The lowest π level of Li₂⁵⁺ at R = 2.2, by local energies

In atomic units and in the 3D continuum, one electron has h = −∇²/2 − 3/r₁ − 3/r₂, with the two centres fixed 2.2 apart. Bound its lowest energy E with angular momentum 1 about the axis.

Final and intermediate bounds are rounded outwards (lower ones down, upper ones up), with their coefficients and those of P rounded in the safe direction. Gaps come from the printed bounds.

1. The united atom. Giving the centres 1/2 and 1/2 of the kinetic energy makes h an average of two atoms of charge 6, whose lowest level here has n = 2: E ≥ −6²/8 = −4.5.

2. Separation. Put ξ = (r₁ + r₂)/2.2, η = (r₂ − r₁)/2.2, x = η² and ψ = ρe^(iφ)·(ξ + c)^σ·e^(−pξ)P(x), with σ = 13.2/(2p) − 2. Then hψ/ψ + 2p²/2.2² = (GP/P − f)/(2r₁r₂), where y = 1/(ξ + c),
f = σ[2pc + σ + 3 − 2(p(c² − 1) + c(σ + 1))y + (σ − 1)(c² − 1)y²] and GP = (1 − x)(p²P − 2P′ − 4xP″) + 8xP′.
By Barta's inequality, P > 0 and GP ≥ P·max f prove that h, at angular momentum 1, is at least −2p²/R², with R the distance between the centres. P comes from the power series, and a polynomial is nonnegative on [0, 1] if its coefficients' running sums are. Here ρ and φ are cylindrical coordinates.
At p = 2.59, σ = 13.2/5.18 − 2 ≈ 0.54826, and c = 0.755 gives f ≤ 4.090 − 0.060y + 0.107y² ≤ 4.091 for 0 < y ≤ 1/1.755.
P = 1 + 1.3x has GP − 4.091P = 0.0171 + 9.69413x − 8.72053x², with running sums 0.0171, 9.71123, 0.9907.
So E ≥ −2·2.59²/2.2² ≥ −2.77195.
At p = 2.496, σ = 13.2/4.992 − 2 ≈ 0.64423, and c = 0.732 gives f ≤ 4.7019 − 0.0579y + 0.1064y² ≤ 4.7040 for 0 < y ≤ 1/1.732.
P = 1 + 0.76x + 0.21x² has GP − 4.7040P = 0.006016 + 0.00975616x + 1.4656512x² − 1.30830336x³, with running sums 0.006016, 0.01577216, 1.48142336, 0.17312.
So E ≥ −2·2.496²/2.2² ≥ −2.57439.
At p = 2.49, σ = 13.2/4.98 − 2 ≈ 0.65060, and c = 0.73 gives f ≤ 4.7403 − 0.0544y + 0.1062y² ≤ 4.7444 for 0 < y ≤ 1/1.73.
P = 1 + 0.727x + 0.177x² + 0.023x³ has GP − 4.7444P = 0.0017 + 0.0041939x + 0.0161862x² + 0.1780634x³ − 0.1426023x⁴, with running sums 0.0017, 0.0058939, 0.0220801, 0.2001435, 0.0575412.
So E ≥ −2·2.49²/2.2² ≥ −2.56203.

3. A trial state. Take ρe^(iφ)·e^(−2.2ξ)Y with Y = 1 + 0.8η². The volume element is (ξ² − η²)dξ dη. So for charges Z₁ and Z₂ and a decay rate w in ξ, ⟨h⟩ = 2⟨w²(ξ² − 1) + (1 − η²)Y′²/Y² − R(Z₁ + Z₂)ξ − R(Z₁ − Z₂)η⟩/(R²⟨ξ² − η²⟩), with separate averages over ξ and η. The prefactor is harmonic, so it only changes the weights. The weight (ξ² − 1)e^(−4.4ξ) on ξ > 1 gives ⟨ξ⟩ = 889/594 and ⟨ξ²⟩ = 7712/3267. Also
Y² = 1 + 1.6η² + 0.64η⁴ and (1 − η²)Y′² = 2.56η² − 2.56η⁴.
The weight (1 − η²)Y² has mean 802/875 on |η| < 1, and gives ⟨η²⟩ = 965/3609 and ⟨(1 − η²)Y′²/Y²⟩ = 256/1203. So
⟨h⟩ ≈ 2(2.2²·1.360575 + 0.2128013 − 13.2·1.496633)/(2.2²(2.360575 − 0.2673871)), and ⟨h⟩ ≤ −2.55799.

Result: −2.56203 ≤ E ≤ −2.55799. Relative to the trial state's total binding, 2.55799, the gaps are 75.9% (united atom), 8.4% (P of degree 1), 0.64% (P of degree 2) and 0.16% (P of degree 3). Numerical separation gives −2.55912 (uncertified), 0.00291 above the lower bound and 0.00113 below the upper. At p = 2.49, the best functions of ξ and η would have max f ≈ 4.73808 and min GP/P ≈ 4.75261 (uncertified), where the proof has 4.7444 for both.
With the centres' own energy 9/2.2, the total lies between 1.52887 and 1.53292, at least 2.65387 above the separated limit −9/8.

Second case. One electron has h = −∇²/2 − 3/r₁ − 3/r₂, with the two centres fixed 3.3 apart.

1. The united atom. As in the last case.

2. Separation. Put ξ = (r₁ + r₂)/3.3, η = (r₂ − r₁)/3.3, x = η² and ψ = ρe^(iφ)·(ξ + c)^σ·e^(−pξ)P(x), with σ = 19.8/(2p) − 2. Then hψ/ψ + 2p²/3.3² = (GP/P − f)/(2r₁r₂), where y = 1/(ξ + c),
f = σ[2pc + σ + 3 − 2(p(c² − 1) + c(σ + 1))y + (σ − 1)(c² − 1)y²] and GP = (1 − x)(p²P − 2P′ − 4xP″) + 8xP′.
At p = 3.8, σ = 19.8/7.6 − 2 ≈ 0.60526, and c = 0.8 gives f ≤ 5.87 + 0.11y + 0.09y² ≤ 5.96 for 0 < y ≤ 1/1.8.
P = 1 + 4.2x has GP − 5.96P = 0.08 + 63.176x − 60.648x², with running sums 0.08, 63.256, 2.608.
So E ≥ −2·3.8²/3.3² = −2888/1089 ≥ −2.65198.
At p = 3.43, σ = 19.8/6.86 − 2 ≈ 0.88630, and c = 0.76 gives f ≤ 8.066 + 0.028y + 0.043y² ≤ 8.096 for 0 < y ≤ 1/1.76.
P = 1 + 1.83x + 1.1x² has GP − 8.096P = 0.0089 + 0.049187x + 13.306023x² − 12.94139x³, with running sums 0.0089, 0.058087, 13.36411, 0.42272.
So E ≥ −2·3.43²/3.3² ≥ −2.16068.
At p = 3.39, σ = 19.8/6.78 − 2 ≈ 0.92035, and c = 0.757 gives f ≤ 8.3318 − 0.0116y + 0.0313y² ≤ 8.3354 for 0 < y ≤ 1/1.757.
P = 1 + 1.578x + 0.772x² + 0.197x³ has GP − 8.3354P = 0.0007 + 0.0051726x + 0.0084386x² + 2.3879687x³ − 2.2639437x⁴, with running sums 0.0007, 0.0058726, 0.0143112, 2.4022799, 0.1383362.
So E ≥ −2·3.39²/3.3² ≥ −2.11058.
At p = 3.386, σ = 19.8/6.772 − 2 ≈ 0.92380, and c = 0.7568 gives f ≤ 8.3594 − 0.0170y + 0.0301y² ≤ 8.3595 for 0 < y ≤ 1/1.7568.
P = 1 + 1.552x + 0.739x² + 0.173x³ + 0.025x⁴ has GP − 8.3595P = 0.001496 + 0.006733792x + 0.003287752x² + 0.006618764x³ + 0.294193092x⁴ − 0.2866249x⁵, with running sums 0.001496, 0.008229792, 0.011517544, 0.018136308, 0.3123294, 0.0257045.
So E ≥ −2·3.386²/3.3² ≥ −2.10561.

3. A trial state. Take ρe^(iφ)·e^(−3ξ)Y with Y = 1 + 1.5η² + 0.9η⁴. The weight (ξ² − 1)e^(−6ξ) on ξ > 1 gives ⟨ξ⟩ = 19/14 and ⟨ξ²⟩ = 40/21. Also
Y² = 1 + 3η² + 4.05η⁴ + 2.7η⁶ + 0.81η⁸ and (1 − η²)Y′² = 9η² + 12.6η⁴ − 8.64η⁶ − 12.96η⁸.
The weight (1 − η²)Y² has mean 8086/5775 on |η| < 1, and gives ⟨η²⟩ = 18739/52559 and ⟨(1 − η²)Y′²/Y²⟩ = 3996/4043. So
⟨h⟩ ≈ 2(3²·0.904762 + 0.9883750 − 19.8·1.357143)/(3.3²(1.904762 − 0.3565327)), and ⟨h⟩ ≤ −2.10438.

Result: −2.10561 ≤ E ≤ −2.10438. Relative to the trial state's total binding, 2.10438, the gaps are 114% (united atom), 26.0% (P of degree 1), 2.7% (P of degree 2), 0.29% (P of degree 3) and 0.058% (P of degree 4). Numerical separation gives −2.10474 (uncertified). At p = 3.386, the best functions of ξ and η would have max f ≈ 8.35815 and min GP/P ≈ 8.36543 (uncertified), where the proof has 8.3595 for both.
With the centres' own energy 9/3.3, the total lies between 0.62166 and 0.62290, at least 1.74666 above the separated limit −9/8.

Third case. One electron has h = −∇²/2 − 3/r₁ − 3/r₂, with the two centres fixed 5 apart.

1. The united atom. As in the last case.

2. Separation. Put ξ = (r₁ + r₂)/5, η = (r₂ − r₁)/5, x = η² and ψ = ρe^(iφ)·(ξ + c)^σ·e^(−pξ)P(x), with σ = 30/(2p) − 2. Then hψ/ψ + 2p²/5² = (GP/P − f)/(2r₁r₂), where y = 1/(ξ + c),
f = σ[2pc + σ + 3 − 2(p(c² − 1) + c(σ + 1))y + (σ − 1)(c² − 1)y²] and GP = (1 − x)(p²P − 2P′ − 4xP″) + 8xP′.
At p = 5.1, σ = 30/10.2 − 2 ≈ 0.94118, and c = 0.8 gives f ≤ 11.39 + 0.54y + 0.02y² ≤ 11.70 for 0 < y ≤ 1/1.8.
P = 1 + 7.1x + 12x² has GP − 11.70P = 0.11 + 2.591x + 323.049x² − 312.12x³, with running sums 0.11, 2.701, 325.75, 13.63.
So E ≥ −2·5.1²/5² = −2.0808.
At p = 4.75, σ = 30/9.5 − 2 ≈ 1.1579, and c = 0.795 gives f ≤ 13.560 + 0.075y − 0.067y² ≤ 13.581 for 0 < y ≤ 1/1.795.
P = 1 + 4.4x + 5x² + 2.8x³ has GP − 13.581P = 0.1815 + 0.9561x + 1.6325x² + 63.5357x³ − 63.175x⁴, with running sums 0.1815, 1.1376, 2.7701, 66.3058, 3.1308.
So E ≥ −2·4.75²/5² = −1.805.
At p = 4.675, σ = 30/9.35 − 2 ≈ 1.2086, and c = 0.787 gives f ≤ 13.9794 + 0.0999y − 0.0959y² ≤ 14.0055 for 0 < y ≤ 1/1.787.
P = 1 + 3.925x + 4.017x² + 1.94x³ + 0.575x⁴ has GP − 14.0055P = 0.000125 + 0.002115625x + 0.026624x² − 0.004803125x³ + 12.713909375x⁴ − 12.566984375x⁵, with running sums 0.000125, 0.002240625, 0.028864625, 0.0240615, 12.737970875, 0.1709865.
So E ≥ −2·4.675²/5² = −1.74845.

3. A trial state. Take ρe^(iφ)·e^(−4.1ξ)Y with Y = 1 + 3η² + 6η⁴. The weight (ξ² − 1)e^(−8.2ξ) on ξ > 1 gives ⟨ξ⟩ = 2371/1886 and ⟨ξ²⟩ = 62373/38663. Also
Y² = 1 + 6η² + 21η⁴ + 36η⁶ + 36η⁸ and (1 − η²)Y′² = 36η² + 252η⁴ + 288η⁶ − 576η⁸.
The weight (1 − η²)Y² has mean 1048/231 on |η| < 1, and gives ⟨η²⟩ = 891/1703 and ⟨(1 − η²)Y′²/Y²⟩ = 2412/655. So
⟨h⟩ ≈ 2(4.1²·0.613248 + 3.682443 − 30·1.257158)/(5²(1.613248 − 0.5231944)), and ⟨h⟩ ≤ −1.74109.

Result: −1.74845 ≤ E ≤ −1.74109. Relative to the trial state's total binding, 1.74109, the gaps are 158% (united atom), 19.5% (P of degree 2), 3.7% (P of degree 3) and 0.42% (P of degree 4). Numerical separation gives −1.74191 (uncertified). At p = 4.675, the best functions of ξ and η would have max f ≈ 14.00514 and min GP/P ≈ 14.09354 (uncertified), where the proof has 14.0055 for both.
With the centres' own energy 9/5, the total lies between 0.05155 and 0.05891, at least 1.17655 above the separated limit −9/8.